Squares of differential operators for a quartic dispersion

(a) On the line, with p = −i d/dx, let H = p⁴ + 2x⁴ + (1/2)x². Enclose E₀, the infimum of ⟨H⟩.
(b) As in (a), with H = p⁴ + 2x⁴ + 3x².
(c) As in (a), with H = p⁴ + 2x⁴ + 4x².

Bounds are rounded outwards (lower ones down, upper ones up). Gaps and percentages come from the rounded numbers as printed.

(a) H is real, so take ψ real. Products are reduced by parts: ∫fψψ′ = −½∫f′ψ², ∫fψ′ψ″ = −½∫f′ψ′² and ∫fψψ″ = ∫(½f″ψ² − fψ′²).

The squares
  ‖ψ″ + (2/3)ψ‖² = ⟨p⁴ − (4/3)p² + 4/9⟩
  2‖x²ψ − (5/12)ψ‖² = ⟨2x⁴ − (5/3)x² + 25/72⟩
  (4/3)‖ψ′ + (5/4)xψ‖² = ⟨(4/3)p² + (25/12)x² − 5/3⟩
  (1/12)‖xψ‖² = ⟨(1/12)x²⟩
add up to ⟨H − 7/8⟩, so E₀ ≥ 7/8 > 0.87.

Mixing xψ′ into the squares does better:
  ‖ψ″ + (7/5)x²ψ + (33/20)xψ′ + (9/10)ψ‖² = ⟨p⁴ − (31/400)px²p − (69/20)p² + (49/25)x⁴ − (441/100)x² + 17/8⟩
  (1/25)‖x²ψ + xψ′ − (3/2)ψ‖² = ⟨(1/25)px²p + (1/25)x⁴ − (6/25)x² + 3/20⟩
  (3/80)‖xψ′ + (2/3)ψ‖² = ⟨(3/80)px²p − 1/120⟩
  (69/20)‖ψ′ + (28/23)xψ‖² = ⟨(69/20)p² + (588/115)x² − 21/5⟩
  (17/460)‖xψ‖² = ⟨(17/460)x²⟩
These add up to ⟨H − 29/15⟩, so E₀ ≥ 29/15 > 1.93.

The state e^(−2x²/3) has ⟨p⁴⟩ = 4/3, ⟨x⁴⟩ = 27/64 and ⟨x²⟩ = 3/8, so E₀ ≤ 4/3 + 27/32 + 3/16 = 227/96 < 2.37.

The state (1 + x²/2)e^(−x²) has ⟨p⁴⟩ = 105/83, ⟨x⁴⟩ = 537/1328 and ⟨x²⟩ = 127/332, so E₀ ≤ 105/83 + 537/664 + 127/664 = 188/83 < 2.27.

So 1.93 ≤ E₀ ≤ 2.27, a gap of 16% of the height above the least value of H's Weyl symbol (2.19). Numerically (uncertified) E₀ ≈ 2.186. On the same scale the lower bounds 0.87 and 1.93 miss it by 60% and 12%, and the upper bounds 2.37 and 2.27 by 8.4% and 3.8%.

(b) The squares
  ‖ψ″ + (5/6)ψ‖² = ⟨p⁴ − (5/3)p² + 25/36⟩
  2‖x²ψ − (1/3)ψ‖² = ⟨2x⁴ − (4/3)x² + 2/9⟩
  (5/3)‖ψ′ + (8/5)xψ‖² = ⟨(5/3)p² + (64/15)x² − 8/3⟩
  (1/15)‖xψ‖² = ⟨(1/15)x²⟩
add up to ⟨H − 7/4⟩, so E₀ ≥ 7/4 = 1.75.

Mixing xψ′ into the squares does better:
  ‖ψ″ + (7/5)x²ψ + (33/20)xψ′ + (21/20)ψ‖² = ⟨p⁴ − (31/400)px²p − (15/4)p² + (49/25)x⁴ − (399/100)x² + 217/100⟩
  (1/25)‖x²ψ + xψ′ − (1/2)ψ‖² = ⟨(1/25)px²p + (1/25)x⁴ − (4/25)x² + 3/100⟩
  (3/80)‖xψ′ + ψ‖² = ⟨(3/80)px²p⟩
  (15/4)‖ψ′ + (103/75)xψ‖² = ⟨(15/4)p² + (10609/1500)x² − 103/20⟩
  (29/375)‖xψ‖² = ⟨(29/375)x²⟩
These add up to ⟨H − 59/20⟩, so E₀ ≥ 59/20 = 2.95.

The state e^(−3x²/4) has ⟨p⁴⟩ = 27/16, ⟨x⁴⟩ = 1/3 and ⟨x²⟩ = 1/3, so E₀ ≤ 27/16 + 2/3 + 1 = 161/48 < 3.355.

The state (1 + x²/2)e^(−x²) has ⟨p⁴⟩ = 105/83, ⟨x⁴⟩ = 537/1328 and ⟨x²⟩ = 127/332, so E₀ ≤ 105/83 + 537/664 + 381/332 = 2139/664 < 3.222.

So 2.950 ≤ E₀ ≤ 3.222, a gap of 8.6% of the height above the least value of H's Weyl symbol (3.16). Numerically (uncertified) E₀ ≈ 3.1622. On the same scale the lower bounds 1.750 and 2.950 miss it by 45% and 6.7%, and the upper bounds 3.355 and 3.222 by 6.1% and 1.9%.

(c) The squares
  ‖ψ″ + (2/3)ψ‖² = ⟨p⁴ − (4/3)p² + 4/9⟩
  2‖x²ψ − (1/3)ψ‖² = ⟨2x⁴ − (4/3)x² + 2/9⟩
  (4/3)‖ψ′ + 2xψ‖² = ⟨(4/3)p² + (16/3)x² − 8/3⟩
add up to ⟨H − 2⟩, so E₀ ≥ 2.

Mixing xψ′ into the squares does better:
  ‖ψ″ + (7/5)x²ψ + (33/20)xψ′ + (11/10)ψ‖² = ⟨p⁴ − (31/400)px²p − (77/20)p² + (49/25)x⁴ − (77/20)x² + 439/200⟩
  (1/25)‖x²ψ + xψ′ − ψ‖² = ⟨(1/25)px²p + (1/25)x⁴ − (1/5)x² + 2/25⟩
  (3/80)‖xψ′ + (2/3)ψ‖² = ⟨(3/80)px²p − 1/120⟩
  (77/20)‖ψ′ + (111/77)xψ‖² = ⟨(77/20)p² + (12321/1540)x² − 111/20⟩
  (19/385)‖xψ‖² = ⟨(19/385)x²⟩
These add up to ⟨H − 197/60⟩, so E₀ ≥ 197/60 > 3.283.

The state e^(−3x²/4) has ⟨p⁴⟩ = 27/16, ⟨x⁴⟩ = 1/3 and ⟨x²⟩ = 1/3, so E₀ ≤ 27/16 + 2/3 + 4/3 = 59/16 < 3.688.

The state (1 − x²/6)e^(−x²/2) has ⟨p⁴⟩ = 235/164, ⟨x⁴⟩ = 59/164 and ⟨x²⟩ = 29/82, so E₀ ≤ 235/164 + 59/82 + 58/41 = 585/164 < 3.568.

So 3.283 ≤ E₀ ≤ 3.568, a gap of 8.1% of the height above the least value of H's Weyl symbol (3.52). Numerically (uncertified) E₀ ≈ 3.5244. On the same scale the lower bounds 2.000 and 3.283 miss it by 43% and 6.9%, and the upper bounds 3.688 and 3.568 by 4.6% and 1.2%.